Consistent marginals for the spin-½ XXZ bond-alternating chain

Each cell n ∈ ℤ has spins aₙ and bₙ of length ½ (ħ = 1), and

H = Σₙ [aˣₙbˣₙ + aʸₙbʸₙ + 2 aᶻₙbᶻₙ − 0.75 (bˣₙaˣₙ₊₁ + bʸₙaʸₙ₊₁) − 1.5 bᶻₙaᶻₙ₊₁].

Bound the ground-state energy per cell, e, by requiring a cluster's density matrix to look translation invariant.

Gaps and percentages come from the printed, rounded numbers, unless stated otherwise.

On the consecutive sites a₁, b₁, a₂, b₂, a₃ (written a₁…a₃), sharing each term equally among its copies gives

K = (1/2) (aˣ₁bˣ₁ + aʸ₁bʸ₁ + aˣ₂bˣ₂ + aʸ₂bʸ₂) + aᶻ₁bᶻ₁ + aᶻ₂bᶻ₂ − (3/8) (bˣ₁aˣ₂ + bʸ₁aʸ₂ + bˣ₂aˣ₃ + bʸ₂aʸ₃) − (3/4) (bᶻ₁aᶻ₂ + bᶻ₂aᶻ₃),

whose translates add up to H. The sectors of K begin at −1.1178 for total Sᶻ = ±½ (10 states), −0.520 for ±3/2 (5) and 0.125 for ±5/2 (1). So e ≥ −1.1178 (bounds are verified and rounded outwards). Averaged over translations, the true state has the same reduced density matrix (marginal) on a₁b₁a₂ and a₂b₂a₃, and minimizing ⟨K⟩ under that condition raises the bound to −1.10271. To see what matters, each row below requires one more operator to have the same mean on all its copies in the cluster. Each was picked for its gain and simplicity, from up to 13 tried at that step.

operator | copies' means in the previous optimal density matrix | e ≥ | part of the full gain so far | lost if only this row is dropped (from unrounded values)
aˣₙbˣₙ + aʸₙbʸₙ | −0.449, −0.370 | −1.1061 | 78% | 30%
aᶻₙbᶻₙ | −0.248, −0.245 | −1.1043 | 89% | 15%
bᶻₙaᶻₙ₊₁ | 0.115, 0.132 | −1.1030 | 98% | 9%

The multipliers of these conditions add terms that cancel between translates. Rounded, they give the certificate

K′ = 0.25 (aˣ₁bˣ₁ + aʸ₁bʸ₁) + 0.75 (aˣ₂bˣ₂ + aʸ₂bʸ₂) + 2 aᶻ₂bᶻ₂ − 0.375 (bˣ₁aˣ₂ + bʸ₁aʸ₂) − 0.375 (bˣ₂aˣ₃ + bʸ₂aʸ₃) − bᶻ₁aᶻ₂ − 0.5 bᶻ₂aᶻ₃.

The sectors of K′ begin at −1.10375 for total Sᶻ = ±½, −0.921 for ±3/2 and 0.125 for ±5/2. So e ≥ −1.1038. The last row's −1.1030 uses the multipliers before rounding, and the full −1.10271 uses all the conditions, in separate certificates.

On a₁…a₄, equal shares give −1.1083, and equal marginals on a₁…a₃ and a₂…a₄ give −1.0928.

operator | copies' means in the previous optimal density matrix | e ≥ | part of the full gain so far | lost if only this row is dropped (from unrounded values)
(aₙ·bₙ)(aₙ₊₁·bₙ₊₁) | 0.495, 0.426 | −1.0970 | 73% | 24%
bᶻₙaᶻₙ₊₂ | −0.082, −0.119 | −1.0951 | 85% | 12%
aˣₙbˣₙ + aʸₙbʸₙ | −0.417, −0.413, −0.398 | −1.0942 | 91% | 6%
aᶻₙbᶻₙ | −0.248, −0.247, −0.246 | −1.0933 | 97% | 7%
bˣₙaˣₙ₊₁ + bʸₙaʸₙ₊₁ | 0.034, 0.025, 0.034 | −1.0930 | 99% | 2%

Rounded, the multipliers of these conditions give

K″ = 0.3 (aˣ₁bˣ₁ + aʸ₁bʸ₁) + 0.3 (aˣ₂bˣ₂ + aʸ₂bʸ₂) + 0.4 (aˣ₃bˣ₃ + aʸ₃bʸ₃) + 0.1 aᶻ₁bᶻ₁ + aᶻ₂bᶻ₂ + 0.9 aᶻ₃bᶻ₃ − 0.2 (bˣ₁aˣ₂ + bʸ₁aʸ₂) − 0.35 (bˣ₂aˣ₃ + bʸ₂aʸ₃) − 0.2 (bˣ₃aˣ₄ + bʸ₃aʸ₄) − 0.5 bᶻ₁aᶻ₂ − 0.5 bᶻ₂aᶻ₃ − 0.5 bᶻ₃aᶻ₄ + 0.2 (a₁·b₁)(a₂·b₂) − 0.2 (a₂·b₂)(a₃·b₃) + 0.1 bᶻ₁aᶻ₃ − 0.1 bᶻ₂aᶻ₄.

The sectors of K″ begin at −1.0939 for total Sᶻ = ±½, −1.061 for ±3/2, −0.365 for ±5/2 and 0.125 for ±7/2. So e ≥ −1.0939. The last row's −1.0930 uses the multipliers before rounding, and the full −1.0928 uses all the conditions, in separate certificates.

Matrix-product states of bond dimension χ give e ≤ −1.070 (χ = 2), −1.0856 (χ = 4) and −1.0857 (χ = 8 to 32). The best product state found has −0.8750, so the correlation energy is about 0.2107. The table's three lower bounds impose no condition, equal means for the terms of H, and equal marginals. The gap from the third to −1.0857 is given relative to the correlation energy.

best cluster tried of each length | states | no condition | terms of H | marginals | gap | time
a₁b₁a₂ | 8 | −1.140 | −1.140 | −1.140 | 26% | 0.3 s
a₁…b₂ | 16 | −1.140 | −1.140 | −1.140 | 26% | 0.02 s
a₁…a₃ | 32 | −1.1178 | −1.103 | −1.10271 | 8.1% | 0.04 s
b₁…a₄ | 64 | −1.110 | −1.102 | −1.102 | 7.7% | 0.04 s
a₁…a₄ | 128 | −1.1083 | −1.0930 | −1.0928 | 3.4% | 0.08 s
a₁…b₄ | 256 | −1.1083 | −1.0930 | −1.0928 | 3.4% | 0.2 s
a₁…a₅ | 512 | −1.103 | −1.0893 | −1.0892 | 1.7% | 2 s

Hence −1.0892 ≤ e ≤ −1.0857. The lower bound comes from the marginals on a₁…a₅, by a separate certificate that is not printed. On a₁…a₅, operators outside H close 3% of the gap left at −1.0893.

uncertified mean | optimum on 5 spins | on 9 | trial state
aˣₙbˣₙ + aʸₙbʸₙ | −0.406 | −0.415 | −0.426
aᶻₙbᶻₙ | −0.247 | −0.247 | −0.246
bˣₙaˣₙ₊₁ + bʸₙaʸₙ₊₁ | 0.030 | 0.031 | 0.034
bᶻₙaᶻₙ₊₁ | 0.120 | 0.105 | 0.094

The optimum has entropy 1.00 bits on a₁…a₃ but 1.20 on a₁b₁a₂, a drop that no translation-invariant state can have. On a₁…a₅ the drop is 0.20 bits.

With coefficient g on O = bᶻₙaᶻₙ₊₁, equal marginals within a₁…b₄ and freshly optimized trial states with χ ≤ 16 give:

g | e ≥ | e ≤ | product state | gap | ⟨O⟩ at the optimum | in the trial state
−0.375 | −1.02560 | −1.02530 | −0.59375 | 0.070% | 0.016 | 0.016
−0.75 | −1.03642 | −1.03585 | −0.68750 | 0.16% | 0.043 | 0.040
−1.5 | −1.0928 | −1.0857 | −0.8750 | 3.4% | 0.111 | 0.094
−2.25 | −1.202 | −1.185 | −1.063 | 14% | 0.175 | 0.181
−3 | −1.3474 | −1.3378 | −1.2500 | 11% | 0.210 | 0.218